The order of the low levels of LiHe₂⁵⁺ (isosceles triangle with apex angle 90°, R = 1 bohr)

Two electrons move in the continuum around fixed nuclei: Li and He(2) are each a distance R from He(1), at an angle of 90°, where R = 1. In atomic units Ĥ = h₁ + h₂ + 1/r₁₂, with h = −∇²/2 − 3/r_Li − 2/r_He(1) − 2/r_He(2). Energies omit the nuclear repulsion, 4/1 + 6/1 + 6/1.414 ≈ 14.243. The point group is Cs, with Li at (0.64, 0, 0), He(1) at (−0.26, −0.45, 0) and He(2) at (−0.70, 0.45, 0). Levels are numbered 1¹A′, 2¹A′, … in each sector. How much of their order can be proved?

Bounds are rounded outwards (lower ones down, upper ones up). Gaps come from the printed numbers.

The states of h below −1.2 are counted by the eigenvalues above 1 of its Birman–Schwinger kernel. Expanding that in 1950 Sturmians, with a bound on the rest, shows that eigenvalue number 30 is at most 0.962, so there are only 29: 19×a′ + 10×a″. Gaussian orbitals |i⟩ approximate those, and 8×a′ + 3×a″ more allow for correlation. Bounds on their residuals prove h ≥ Σ eᵢ|i⟩⟨i| − 1.2(1 − P), where P projects on all 40. These are the main ones used below, with their radius about the centre of charge, their mean inverse distance from each kind of centre (which shows where they sit) and their e:

orbital | √⟨r²⟩ | ⟨1/r_Li⟩ | ⟨1/r_He(1)⟩ | ⟨1/r_He(2)⟩ | e
1a′ | 0.743 | 2.53 | 1.39 | 0.90 | −8.270
2a′ | 0.904 | 1.52 | 1.54 | 1.53 | −6.308
3a′ | 1.04 | 0.91 | 1.55 | 1.48 | −4.971
1a″ | 1.21 | 0.95 | 0.95 | 0.80 | −4.009
4a′ | 1.5 | 0.90 | 0.87 | 0.81 | −3.372
5a′ | 1.6 | 0.94 | 0.66 | 0.80 | −3.121

Without repulsion a configuration has its bare energy, the sum of its e. A state with an electron outside P is only known to lie above −8.270 − 1.2 = −9.470, a ceiling on every bound from these orbitals. Bazley's projection restores part of the repulsion: by Cauchy–Schwarz, 1/r₁₂ is at least the operator that is (Q r₁₂ Q)⁻¹ on a set Q of configurations and 0 elsewhere, so that replacement lowers every level. Here Q holds all 1600 products, and the true Ĥ in the same space gives upper bounds (34 s). Each gap is relative to the level's distance below the one-electron ion at −8.266.

level | leading configuration (uncertified) | its bare energy | lower | upper | gap
1¹A′ | (1a′)² 95% | −8.270 − 8.270 = −16.540 | −15.147 | −15.063 | 1.2%
1³A′ | 1a′ 2a′ 99% | −8.270 − 6.308 = −14.578 | −13.739 | −13.718 | 0.39%
2¹A′ | 1a′ 2a′ 91% | −8.270 − 6.308 = −14.578 | −13.251 | −13.139 | 2.3%
2³A′ | 1a′ 3a′ 99% | −8.270 − 4.971 = −13.241 | −12.415 | −12.394 | 0.51%
3¹A′ | 1a′ 3a′ 93% | −8.270 − 4.971 = −13.241 | −12.229 | −12.169 | 1.5%
4¹A′ | (2a′)² 94% | −6.308 − 6.308 = −12.616 | −11.533 | −11.461 | 2.3%
1³A″ | 1a′ 1a″ 98% | −8.270 − 4.009 = −12.279 | −11.475 | −11.457 | 0.56%
1¹A″ | 1a′ 1a″ 96% | −8.270 − 4.009 = −12.279 | −11.360 | −11.318 | 1.4%
3³A′ | 1a′ 4a′ 92% | −8.270 − 3.372 = −11.642 | −10.933 | −10.915 | 0.68%
5¹A′ | 1a′ 4a′ 84% | −8.270 − 3.372 = −11.642 | −10.840 | −10.797 | 1.7%
4³A′ | 1a′ 5a′ 92% | −8.270 − 3.121 = −11.391 | −10.708 | −10.687 | 0.87%

The same calculation puts every other level at −10.633 or above, so exactly 6·1 + 5·3 = 21 states lie lower, counting each level's spin and spatial degeneracy. The proved order is 1¹A′ < 1³A′ < 2¹A′ < 2³A′ < 3¹A′ < {4¹A′, 1³A″} < 1¹A″ < 3³A′ < 5¹A′ < 4³A′, with overlapping enclosures in braces.

Separate Temple–Lehmann bounds with correlated Gaussians narrow 1¹A′ to [−15.069095, −15.068891], 1³A′ to [−13.719965, −13.719641] and 1³A″ to [−11.46040, −11.45913]. That sharpens the order to 1¹A′ < 1³A′ < 2¹A′ < 2³A′ < 3¹A′ < 4¹A′ < 1³A″ < 1¹A″ < 3³A′ < 5¹A′ < 4³A′.

Where one configuration makes up at least half of both a triplet and a singlet of the same symmetry, the best of these enclosures test Hund's rule. The means are those of the pure configuration in each spin:

configuration | levels | ⟨r₁₂⟩ | ⟨1/r₁₂⟩ | singlet − triplet | lower level
1a′ 2a′ | 1³A′, 2¹A′ | 1.30, 0.941 | 0.869, 1.51 | [0.468641, 0.580965] | triplet
1a′ 3a′ | 2³A′, 3¹A′ | 1.34, 1.18 | 0.855, 1.12 | [0.165, 0.246] | triplet
1a′ 1a″ | 1³A″, 1¹A″ | 1.37, 1.23 | 0.849, 1.04 | [0.09913, 0.14240] | triplet
1a′ 4a′ | 3³A′, 5¹A′ | 1.56, 1.49 | 0.773, 0.948 | [0.075, 0.136] | triplet